The best shape of cluster for the attractive Hubbard model on the square lattice at n = 1

Spin-½ electrons move on an infinite two-dimensional lattice. The bond vectors, in the lattice basis, are (1,0), (0,1). Each site has four bonds.

  H = −Σ_bonds t T_ij + Σ_sites (U/2) q_i²,

with T_ij = Σ_σ (c†_iσ c_jσ + h.c.) and q_i = n_i − 1. Here t = 1 and U = −2. There is n = 1 electron per site, and e is the ground-state energy per site.

Which of these clusters of six sites gives the highest lower bound on e? Sites are named by position, so 10 is the site at (1,0).
  (a) 00 01 02 10 12 20
  (b) 00 01 02 11 20 21
  (c) 02 10 11 12 13 22
  (d) 01 02 10 11 21 22
  (e) 01 02 10 11 12 20
  (f) 00 01 02 10 11 20
  (g) 00 01 02 10 11 21
  (h) 01 02 10 11 12 21
  (i) 00 01 02 10 11 12

Bounds are rounded outwards (lower ones down, upper ones up), and a tiny safety margin can shift even round values. Gaps come from the printed numbers.

Averaging a ground state over the lattice's symmetries keeps its energy and gives equivalent terms equal means. So if a cluster operator h has the same total coefficient, for each type of term, as one cell of H, then e = ⟨h⟩, which is at least the lowest level λ of h over all sectors of particle number and Sᶻ. Particle–hole symmetry makes a chemical potential unnecessary. A cluster's means refer to the lowest state of h, or to a mixture if there are several. A cell has two bonds, so with the sites numbered as listed, equal weights are:
cluster | bonds | shape | weight of a bond | of a site
(a) | 12 14 23 35 46 | path | 2/5 | 1/6
(b) | 12 23 24 46 56 | tree | 2/5 | 1/6
(c) | 14 23 34 45 46 | tree | 2/5 | 1/6
(d) | 12 14 34 45 56 | tree | 2/5 | 1/6
(e) | 12 14 25 34 36 45 | 4-ring, two dangling sites | 1/3 | 1/6
(f) | 12 14 23 25 45 46 | 4-ring, two dangling sites | 1/3 | 1/6
(g) | 12 14 23 25 45 56 | 4-ring, two dangling sites | 1/3 | 1/6
(h) | 12 14 25 34 45 46 | 4-ring, two dangling sites | 1/3 | 1/6
(i) | 12 14 23 25 36 45 56 | two 4-rings | 2/7 | 1/6

Upper bounds come from trial states. Uncorrelated sites, filled at random so as to minimize just the on-site terms, have energy −1. A BCS state (on-site pair amplitudes up to 0.19) gives e ≤ −2.1387. Separate strips holding 7/8 of the bonds, in matrix-product states of bond dimension 50, give e ≤ −2.0104. A gap is the distance from a lower bound to −2.1387, relative to the energy −1 + 2.1387 = 1.1387 gained over the uncorrelated sites.

N lists the particle numbers in one optimal mixture, with uncertified probabilities.
cluster | equal weights | optimized weights | gap | N | seconds
(a) | −3.3344 | −3.2005 | 93% | 6 | 0.2
(b) | −3.0776 | −2.8630 | 64% | 4 (0.239), 5 (0.247), 6 (0.019), 7 (0.247), 8 (0.239), others (0.009) | 0.4
(c) | −2.9681 | −2.5616 | 37% | 2 (0.009), 3 (0.057), 4 (0.290), 5 (0.095), 6 (0.098), 7 (0.095), 8 (0.290), 9 (0.057), 10 (0.009) | 0.4
(d) | −3.3018 | −2.8630 | 64% | 3 (0.009), 4 (0.193), 5 (0.013), 6 (0.565), 7 (0.012), 8 (0.194), 9 (0.009), others (0.005) | 0.5
(e) | −2.8140 | −2.6263 | 43% | 5 (0.087), 6 (0.826), 7 (0.087) | 0.3
(f) | −2.7778 | −2.5946 | 40% | 4 (0.28), 5 (0.08), 6 (0.28), 7 (0.08), 8 (0.28) | 0.2
(g) | −2.9510 | −2.6125 | 42% | 6 | 0.3
(h) | −2.7297 | −2.5616 | 37% | 4 (0.01), 5 (0.05), 6 (0.88), 7 (0.05), 8 (0.01) | 0.4
(i) | −2.7364 | −2.5970 | 40% | 6 | 0.2

Clusters (c) and (h) tie for best after optimization, while with equal weights (h) is best. More bonds do not settle it: (i) has 7, against 5 in (c). Reweighting helps (d) most, by 0.4388.

The weights of (a) round to
  h = −0.67 T_12 − (T_14 + T_23)/2 − 0.33(T_35 + T_46)/2 − 0.63(q_1² + q_2²)/2 − 0.33(q_3² + q_4²)/2 − 0.04(q_5² + q_6²)/2.
With 0, 1, 2, … electrons the lowest levels are about −1.00, −1.67, −2.55, −2.78, −3.10, −3.14, −3.200, −3.14, −3.10, −2.78, −2.55, −1.67, −1.00. The proved minimum gives e ≥ −3.2005.

For (c), h is the sum over rows of the coefficient times the average of the operators.
operators | equal share | mean at equal shares (uncertified) | optimized coefficient, rounded
T_ij, total −2:
  T_14, T_45, T_46 | 3/5 | 1.07 | −1.5
  T_23 | 1/5 | 1.84 | 0
  T_34 | 1/5 | 0.68 | −0.5
q_i², total −1:
  q_1², q_5², q_6² | 1/2 | 0.77 | 0
  q_2² | 1/6 | 0.60 | 0
  q_3² | 1/6 | 0.58 | 0
  q_4² | 1/6 | 0.54 | −1
The levels are about −1.00, −1.62, −2.562, −2.562, −2.562, −2.562, −2.562, −2.562, −2.562, −2.562, −2.562, −1.62, −1.00. The proved minimum gives e ≥ −2.5616. Equal weights let ⟨T_23⟩ exceed ⟨T_34⟩ by 1.16, and the optimum brings both to about 0.97. Site 2 ends up unused.

The gap 0.4229 of (c) splits among the terms of H by the difference of their uncertified means:
term | coefficient per site | mean in the bound | in the best trial state | part of the gap
T_ij | −2 | 0.9701 | 0.7838 | 0.373
q_i² | −1 | 0.6213 | 0.5711 | 0.050

Two shapes can share H, each adding its own λ. Pairing (c) with (a), (b), (d), (e), (f), (g), (h) or (i) gains nothing at this precision.

Result: −2.5616 ≤ e ≤ −2.1387, a gap of 37%. The lower bound comes from cluster (c), as worked above.

With U set to zero, the optimized bounds become (a) −2.6667, (b) −2.3095, (c) −2.0001, (d) −2.3095, (e) −2.0001, (f) −2.0001, (g) −2.0001, (h) −2.0001 and (i) −2.0001, so now (c), (e), (f), (g), (h) and (i) tie for best.